The magnetization curve of a spin-(1, ½, ½, ½) Heisenberg strip with four sites, one pentagon and one pendant spin per cell

Each cell n ∈ ℤ has spins aₙ, bₙ, cₙ and dₙ of lengths 1, ½, ½ and ½ (ħ = 1), and

H = H₀ − h Sᶻ_total, with H₀ = Σₙ [1.5 (aₙ·bₙ + aₙ·dₙ + cₙ·aₙ₊₁) + cₙ·cₙ₊₁ + dₙ·cₙ₊₁].

Bound M, the ground state's Sᶻ per cell, for h ≥ 0.

Bounds on energies, M and h are rounded outwards (lower ones down, upper ones up). Widths come from the printed bounds.

Let e(h) be the ground-state energy per cell. At h = 2, the translates of

K = 1.5 a₂·b₂ + 1.5 a₂·d₂ + 0.75 c₁·a₂ + 0.75 c₂·a₃ + c₁·c₂ + d₁·c₂ − 2 aᶻ₂ − 2 bᶻ₂ − cᶻ₁ − cᶻ₂ − 0.25 dᶻ₁ − 1.75 dᶻ₂

add up to H. The lowest sectors of K begin at −5.157 for total Sᶻ = −½ (66 states), −5.166 for ½ (66), −5.114 for 3/2 (47) and −5.006 for 5/2 (23). So e(2) ≥ −5.166.

Below, L ≤ e comes in the same way from clusters of up to nine spins, with the best added operator that cancels between translates. These are separate certificates, which are not printed, and L(2) = −4.837 improves on the bound from K. A matrix-product state with ⟨H₀⟩ ≤ ε and magnetization m (both rounded safely) gives e ≤ U = ε − hm, rounded up. Reversing all spins shows that M ≥ 0 for h > 0. A ground state at h is a trial state at h′, so (h′ − h)M ≤ U(h) − L(h′), and the best h′ on each side gives the last column. A cluster certificate proves M = 2.5 for h > 4.583.

h | ε | m | U | L | proved M
0 | −3.998 | 0 | −3.998 | −4.2 | within ±0.35
0.4 | −3.9626 | 0.1666 | −4.0292 | −4.213 | 0 to 0.48
0.8 | −3.7588 | 0.4701 | −4.1348 | −4.277 | 0 to 0.59
1.2 | −3.7348 | 0.5 | −4.3348 | −4.412 | 0.15 to 0.63
1.6 | −3.7348 | 0.5 | −4.5348 | −4.602 | 0.32 to 0.76
2 | −3.7348 | 0.5 | −4.7348 | −4.837 | 0.40 to 1.09
2.4 | −2.6384 | 1 | −5.0384 | −5.167 | 0.54 to 1.48
2.8 | −1.3646 | 1.5 | −5.5646 | −5.645 | 0.99 to 1.59
3.2 | −1.3646 | 1.5 | −6.1646 | −6.22 | 1.29 to 1.67
3.6 | −1.3646 | 1.5 | −6.7646 | −6.83 | 1.39 to 1.83
4 | 0.5576 | 2 | −7.4424 | −7.495 | 1.53 to 2.20
4.4 | 1.426 | 2.2086 | −8.2918 | −8.32 | 1.99 to 2.40
4.8 | 2.75 | 2.5 | −9.25 | −9.25 | 2.5

The trial states stay at m ≈ 1/2 (1/5 of saturation) from h = 1.2 to 2, but with U − L up to 0.1022 there, M is held only loosely. The trial state at h = 1.2 has, averaged over n, ⟨aᶻₙ⟩ = −0.131, ⟨bᶻₙ⟩ = 0.263, ⟨cᶻₙ⟩ = 0.143, ⟨dᶻₙ⟩ = 0.225, ⟨aₙ·bₙ⟩ = −0.753, ⟨aₙ·dₙ⟩ = −0.792, ⟨cₙ·aₙ₊₁⟩ = −0.856, ⟨cₙ·cₙ₊₁⟩ = −0.069 and ⟨dₙ·cₙ₊₁⟩ = −0.064.

The trial states stay at m ≈ 3/2 (3/5 of saturation) from h = 2.8 to 3.6, but with U − L up to 0.0804 there, M is held only loosely. The trial state at h = 2.8 has, averaged over n, ⟨aᶻₙ⟩ = 0.505, ⟨bᶻₙ⟩ = 0.406, ⟨cᶻₙ⟩ = 0.217, ⟨dᶻₙ⟩ = 0.372, ⟨aₙ·bₙ⟩ = −0.144, ⟨aₙ·dₙ⟩ = −0.214, ⟨cₙ·aₙ₊₁⟩ = −0.528, ⟨cₙ·cₙ₊₁⟩ = −0.044 and ⟨dₙ·cₙ₊₁⟩ = 0.009.

At h = 1.6, the rows 0.8 and 2 give (−4.277 + 4.5348)/0.8 ≤ M ≤ (−4.5348 + 4.837)/0.4. That interval depends on the cluster (a run of sites in the order a₁, b₁, c₁, d₁, a₂, …) as follows. The row c₁…a₃ beats the −5.166 of K on the same cluster, because K has only simple weights and no other added operator.

best of up to three clusters of each length, by the sum of both L | L(0.8) | L(2) | M(1.6) | width, as a part of saturation | time
c₁…d₂ | −4.625 | −5.188 | 0 to 1.64 | 66% | 0.2 s
c₁…a₃ | −4.432 | −4.977 | 0.12 to 1.11 | 40% | 0.6 s
a₁…d₂ | −4.388 | −4.918 | 0.18 to 0.96 | 31% | 2 s
first table (up to 9 spins) | −4.277 | −4.837 | 0.32 to 0.76 | 18% | 9 s

The rounded table can't prove an exactly flat plateau, but it limits how wide one can be. A state of magnetization M has ⟨H₀⟩ ≥ L + hM for every row of the first table. To be a ground state it must lie at or below every trial energy, which is possible only between the fields listed here for chosen values of M.

M | ⟨H₀⟩ ≥ | lowest h | highest h
1/2 | −3.802 | (−3.802 + 3.9626)/(0.5 − 0.1666) ≥ 0.48 | (−2.6384 + 3.802)/(1 − 0.5) ≤ 2.33
3/2 | −1.42 | (−1.42 + 2.6384)/(1.5 − 1) ≥ 2.43 | (0.5576 + 1.42)/(2 − 1.5) ≤ 3.96